Three electrons on a ring with a barrier

Three electrons (ħ = m = 1) move in the continuum on a ring of circumference 10, with −5 ≤ x ≤ 5, in the potential v(x) = 2χ[−0.25, 0.25], where χ is 1 on its interval and 0 elsewhere. They have the softened Coulomb repulsion w(r) = 0.5/√(r² + 1) along the chord r = (10/π)|sin(πΔx/10)|. E is the lowest doublet without flux. What does a flux Φ of half a quantum do?

Bounds, including those on w and one-electron levels, are rounded outwards (lower ones down, upper ones up). Tabulated gaps come from the printed numbers.

The lowest one-electron levels are:
Φ | orbital | free wavenumber | energy to first order in v | certified at least
0 | 1 | 0 | 0 + 0.100 | 0.036
0 | 2, 3 | ±(1/5)π | 0.197 + 0.100 ± 0.098 | 0.198, 0.337
0 | 4, 5 | ±(2/5)π | 0.790 + 0.100 ± 0.094 | 0.795, 0.972
½ | 1, 2 | ±(1/10)π | 0.049 + 0.100 ± 0.100 | 0.049, 0.147
½ | 3, 4 | ±(3/10)π | 0.444 + 0.100 ± 0.096 | 0.447, 0.610
Dropping w gives E ≥ 2 × 0.036 + 0.198 = 0.270, and w ≥ w(10/π) ≥ 0.149 for each of three pairs raises that to 0.717.

A preliminary trial state gives E ≤ 0.96. Bazley's inequality w ≥ P[P(w + c)⁻¹P]⁻¹P − c holds for any projection P and shift c > 0. If P keeps the orbital products with energy under the cutoff 0.96 + 3c, all others stay at or above 0.96, and a finite matrix gives the bound. Projected singly, the pairs in the orbitals (1,1,2), even or odd under exchange, would trade means for harmonic means:
pair | number | ⟨w⟩ | 1/⟨1/(w + 0.05)⟩ − 0.05
(1,1) even | 1 | 0.272 | 0.237
(1,2) odd | 1.5 | 0.252 − 0.071 ≈ 0.181 | 0.175
(1,2) even | 0.5 | 0.252 + 0.071 ≈ 0.323 | 0.289
First order is about 0.270 + 0.272 + 1.5 × 0.181 + 0.5 × 0.323 ≈ 0.975. The cutoff 1.11 keeps twelve doublets and gives 0.934. The best trial state's main configurations in the first eight orbitals have these uncertified weights.
orbitals | energy | in that matrix's lowest state | in the best trial state
(1,1,2) | 2 × 0.036 + 0.198 = 0.270 | 0.9691 | 0.9580
(1,2,3) | 0.036 + 0.198 + 0.337 = 0.571 | 0.0211 | 0.0250
(2,3,3) | 0.198 + 2 × 0.337 = 0.872 | 0.0074 | 0.0080
(1,1,4) | 2 × 0.036 + 0.795 = 0.867 | 0.0024 | 0.0030
(1,3,4) | 0.036 + 0.337 + 0.795 = 1.168 | left out | 0.0024
(1,2,5) | 0.036 + 0.198 + 0.972 = 1.206 | left out | 0.0023
(2,4,4) | 0.198 + 2 × 0.795 = 1.788 | left out | 0.0004
all others | – | under 0.0005 | 0.0009

Rayleigh–Ritz gives upper bounds, and gaps are relative to w's effect, 0.683.
c | cutoff | states | lower | upper | gap | time
0.05 | 1.11 | 12 | 0.934 | 0.960 | 3.8% | 20 ms
0.3 | 1.86 | 30 | 0.9503 | 0.9534 | 0.45% | 30 ms
0.7 | 3.06 | 74 | 0.95214 | 0.95268 | 0.079% | 30 ms
2 | 6.96 | 272 | 0.952515 | 0.952558 | 0.0063% | 60 ms
5 | 15.96 | 980 | 0.952534 | 0.952552 | 0.0026% | 0.49 s
So 0.952534 ≤ E ≤ 0.952552. Even without w, the enclosures of the orbital energies would leave a gap of 1.1×10⁻⁵. The trial state has ⟨Σw⟩ ≈ 0.660 and largest natural occupations 1.965, 0.997, 0.033, 0.004.

The same method encloses the other states.
state | bound without w | main orbitals and weight | lower | upper | minus E
lowest quartet at Φ = 0 | 0.571 | (1,2,3), over 99% | 1.153266 | 1.153306 | [0.200714, 0.200772]
lowest doublet at Φ = ½ | 0.245 | (1,1,2), 96% | 0.928719 | 0.928743 | [−0.023833, −0.023791]
lowest quartet at Φ = ½ | 0.643 | (1,2,3), over 99% | 1.223570 | 1.223593 | [0.271018, 0.271059]
The flux lowers the ground state by between 0.023791 and 0.023833. The ground state is a doublet at both fluxes.

Other repulsions give:
w | ground state at Φ = 0 | at Φ = ½ | shift
0.05/√(r² + 1) | doublet [0.34190, 0.34192] | doublet [0.31711, 0.31714] | [−0.02481, −0.02476]
0.125/√(r² + 1) | doublet [0.44619, 0.44621] | doublet [0.42159, 0.42162] | [−0.02462, −0.02457]
0.25/√(r² + 1) | doublet [0.61760, 0.61763] | doublet [0.59332, 0.59335] | [−0.02431, −0.02425]
0.75/√(r² + 1) | doublet [1.27850, 1.27854] | doublet [1.25483, 1.25488] | [−0.02371, −0.02362]